The shared triton in the enol of 2-cyanomalonaldehyde

In the enol of 2-cyanomalonaldehyde (SMILES N#C/C(C=O)=C/O), let x be the part of the nuclei's displacement that changes sign when the triton moves from one O to the other, and y the accompanying part that does not, in mass-weighted units of 0.545 and 0.494 √u Å. In cm⁻¹, on the whole plane,

H = −56.7 ∂²/∂x² − 69.2 ∂²/∂y² + V(x) + 2010(y − x²)², V = −1829.6x² + 995.4x⁴.

The surface was fitted to MP2/def2-TZVP energies near the valley, for |x| ≤ 1 (rms error 40 cm⁻¹); the rounded numbers define H. With other modes frozen and an approximate barrier, its splittings can be far from the molecule's. Bound the lowest levels that are even and odd in x, E₀ and E₁, and δ = E₁ − E₀. All claims are about this model, not about experiment.

Bounds, including intermediate ones, derived ones and any figure marked "at least", are rounded outwards (lower ones down, upper ones up). Percentages and values of δ come from the printed numbers.

The valley y = x² has minima of −840.7 at x = ±0.959. At each x, the motion in y is an oscillator with ground energy √(69.2·2010) ≥ 372.950. Replacing it by that number lowers H (Brattsev and Epstein's form of the Born–Oppenheimer bound). The remaining −56.7 d²/dx² + V has certified levels above −438.410 and −407.794, so E₀ and E₁ are at least −65.460 and −34.844.

The same oscillator state, f(x)exp(−a(y − x²)²/2) with a = √(2010/69.2), gives Born and Huang's upper bounds. Its dependence on x adds 2·56.7·ax² ≤ 611.2x² to V, and the levels are at most 260.818 and 388.728. Holding the Gaussian at y = 0.53 instead turns V into 564.609 − 3960.2x² + 3005.4x⁴, and gives 232.709 and 268.804.

For a convergent lower bound, set aside 0.2 of the spring as a fixed oscillator:

2010(y − x²)² = 402(y − 0.53)² + 1608S² − (402/0.8)(x² − 0.53)², S = y − 0.53 − (x² − 0.53)/0.8.

V plus the negative term is about −14514.12 + 4026.37x² + 492.9(x² − 5.4)². So H is two oscillators, with quanta 955.60 and 333.58, plus squares. Bazley and Fox's S² ≥ SPS, with P the projector on products of N states in x, of one parity, and L in y, and the like for the other square, leaves a finite matrix. The upper ends are Ritz values in (N + 1) × (L + 1) states. Past 8 × 6, each row is the tightest on E₀ of three sizes tried.

N × L | E₀ | E₁ | δ | time
3 × 2 | [−7895, 156] | [−6829, 187] | [−6985, 8082] | 20 ms
4 × 3 | [−5741, 119] | [−4633, 162] | [−4752, 5903] | 20 ms
6 × 4 | [−1257, 112] | [−233, 154] | [−345, 1411] | 30 ms
8 × 6 | [107.1, 108.6] | [150.0, 151.5] | [41.4, 44.4] | 50 ms
8 × 11 | [108.21, 108.32] | [151.096, 151.157] | [42.77, 42.95] | 80 ms
11 × 15 | [108.30833, 108.30885] | [151.15161, 151.15198] | [42.84276, 42.84365] | 200 ms

This passes the adiabatic lower bound at 8 × 6. Relative to the zero-point energy 949, that bound is off by 18%, Born and Huang's by 16% and the fixed Gaussian's by 13%. For this model of the enol of 2-cyanomalonaldehyde with a triton, the best bounds above give 42.84276 ≤ δ ≤ 42.84365. Differences of one-sided bounds are not bounds: the valley alone gives δ ≈ 30.616 (too low), Born and Huang's state gives δ ≈ 127.91 (too high) and the fixed Gaussian gives δ ≈ 36.095 (too low). E₀ lies below the saddle's energy plus the zero-point energy in y, by at least 260.

Gaps and ratios use the printed bounds unless stated. Intermediate decimals and uncertified values are each rounded from full precision.